Replacing the long-range repulsion in a 10-dot piece of the triangular lattice by a short-range lower bound

The dots, with one orbital each, lie on a triangular grid:

   1   2   3
 4       5   6   7
   8   9      10

The 13 nearest-neighbour bonds are 1–2–3, 5–6–7, 8–9, 1–4, 2–5, 3–5, 3–6, 4–8, 5–9, 6–10 and 7–10. The Hamiltonian is H = −t Σ hᵢⱼ + U Σ nᵢ↑nᵢ↓ + Σ Vᵢⱼnᵢnⱼ, where hᵢⱼ = Σσ (c†ᵢσ cⱼσ + h.c.) hops along a bond. Here t = 1 and U = 12, so energies are in units of t. The last sum has each pair of dots once. At r spacings apart, Vᵢⱼ is 4/r rounded to 0.01.

E₀ is the lowest energy of this finite extended Hubbard model with four electrons. How much of the repulsion can a short-range model keep, while staying below it as an operator?

Bounds are rounded outwards (lower ones down, upper ones up), and the uniform repulsion W is rounded down. Errors come from the printed numbers.

Up to one-body terms the repulsion is ½Σᵢⱼ Vᵢⱼnᵢnⱼ, with Vᵢᵢ = U. Some of its rows are:
dot 1: 12.00, 4.00, 2.00, 4.00, 2.31, 1.51, 1.11, 2.31, 2.00, 1.15
dot 2: 4.00, 12.00, 4.00, 2.31, 4.00, 2.31, 1.51, 2.00, 2.31, 1.51
dot 3: 2.00, 4.00, 12.00, 1.51, 4.00, 4.00, 2.31, 1.51, 2.00, 2.00
dot 4: 4.00, 2.31, 1.51, 12.00, 2.00, 1.33, 1.00, 4.00, 2.31, 1.11
dot 5: 2.31, 4.00, 4.00, 2.00, 12.00, 4.00, 2.00, 2.31, 4.00, 2.31
dot 6: 1.51, 2.31, 4.00, 1.33, 4.00, 12.00, 4.00, 1.51, 2.31, 4.00
dot 7: 1.11, 1.51, 2.31, 1.00, 2.00, 4.00, 12.00, 1.11, 1.51, 4.00
dot 8: 2.31, 2.00, 1.51, 4.00, 2.31, 1.51, 1.11, 12.00, 4.00, 1.33

Put xᵢ = nᵢ − ρᵢ, with ρ = (0.55, 0.25, 0.42, 0.41, 0.25, 0.32, 0.52, 0.57, 0.28, 0.43) rounded from the density of H's numerical ground state, so that Σxᵢ = 0; all eigenvalues below are on such neutral vectors. If V − W is positive semidefinite on them, dropping ½x·(V − W)x can only lower the energy. This is Onsager's argument, and it leaves the repulsion W and a one-body potential. The simpler model's ground state, tried in the full H, also gives an upper bound. A uniform on-site W can be as large as V's least eigenvalue, 6.426, whose charge pattern is (0.32, −0.45, 0.19, −0.27, 0.48, −0.41, 0.10, 0.25, −0.32, 0.11). With W = 6.42, the dropped term's mean in H's numerical ground state is spread over V's eigenvectors as follows.

eigenvalue v | ⟨x²⟩ along it | ½(v − 6.42)⟨x²⟩
6.426 | 0.3483 | 0.001
7.032 | 0.3997 | 0.122
7.202 | 0.3389 | 0.133
7.827 | 0.3762 | 0.265
8.097 | 0.3082 | 0.258
8.837 | 0.2661 | 0.322
11.470 | 0.1322 | 0.334
12.768 | 0.1174 | 0.373
16.381 | 0.0583 | 0.290

A small semidefinite program then chooses, for each of three ranges, a W that is positive semidefinite on neutral vectors and makes that mean nearly least, and V − W ⪰ 0 is checked exactly after rounding. The longest-ranged W is not shown. The table has each entry where some W isn't 0.

dot or pair | V | W on-site | W up to one bond
1 | 12.00 | 7.80 | 9.06
2 | 12.00 | 4.78 | 9.13
3 | 12.00 | 7.77 | 8.48
4 | 12.00 | 5.72 | 8.94
5 | 12.00 | 6.47 | 8.33
6 | 12.00 | 6.40 | 9.22
7 | 12.00 | 8.13 | 10.34
8 | 12.00 | 7.52 | 9.45
9 | 12.00 | 6.05 | 8.68
10 | 12.00 | 7.45 | 10.49
1–2 | 4.00 | 0 | 1.52
1–4 | 4.00 | 0 | 1.23
2–3 | 4.00 | 0 | 1.35
2–5 | 4.00 | 0 | 1.25
3–5 | 4.00 | 0 | 0.97
3–6 | 4.00 | 0 | 1.04
4–8 | 4.00 | 0 | 1.44
5–6 | 4.00 | 0 | 1.11
5–9 | 4.00 | 0 | 0.97
6–7 | 4.00 | 0 | 2.00
6–10 | 4.00 | 0 | 2.07
7–10 | 4.00 | 0 | 2.65
8–9 | 4.00 | 0 | 1.44

Each interacting model's energy is certified by Cholesky factorization in every spin sector, in about 0.4 s. The best determinant found, with Sᶻ = 1, gives 5.174, which is 0.471 above the last row's upper bound. Errors are measured from that bound, as shares of this correlation energy.

W | largest eigenvalue of V − W | dropped term's mean in H's state | Σ⟨nᵢ↑nᵢ↓⟩ in the simpler model | E₀ ≥ | E₀ ≤ | lower bound's error
none (Hartree) | 16.38 | 9.626 | 0.54 | −7.508 | 10.858 | 2593%
uniform on-site | 9.96 | 2.098 | 0.09 | 2.225 | 5.307 | 526%
on-site | 9.40 | 1.546 | 0.08 | 2.784 | 5.230 | 407%
up to one bond | 3.92 | 0.433 | 0.04 | 4.244 | 4.732 | 97%
up to two bonds | 0.84 | 0.129 | 0.04 | 4.570 | 4.705 | 28%
all of V | 0.00 | 0.000 | 0.04 | 4.702 | 4.703 | –

Cutting V off in the fluctuations x, while keeping the one-body potential, isn't safe. Taking U alone or U and the bonds' Vᵢⱼ as W leaves least eigenvalues of −5.57 and −5.80 in V − W, and gives energies of about 8.766 and 4.610, the first of which is above E₀.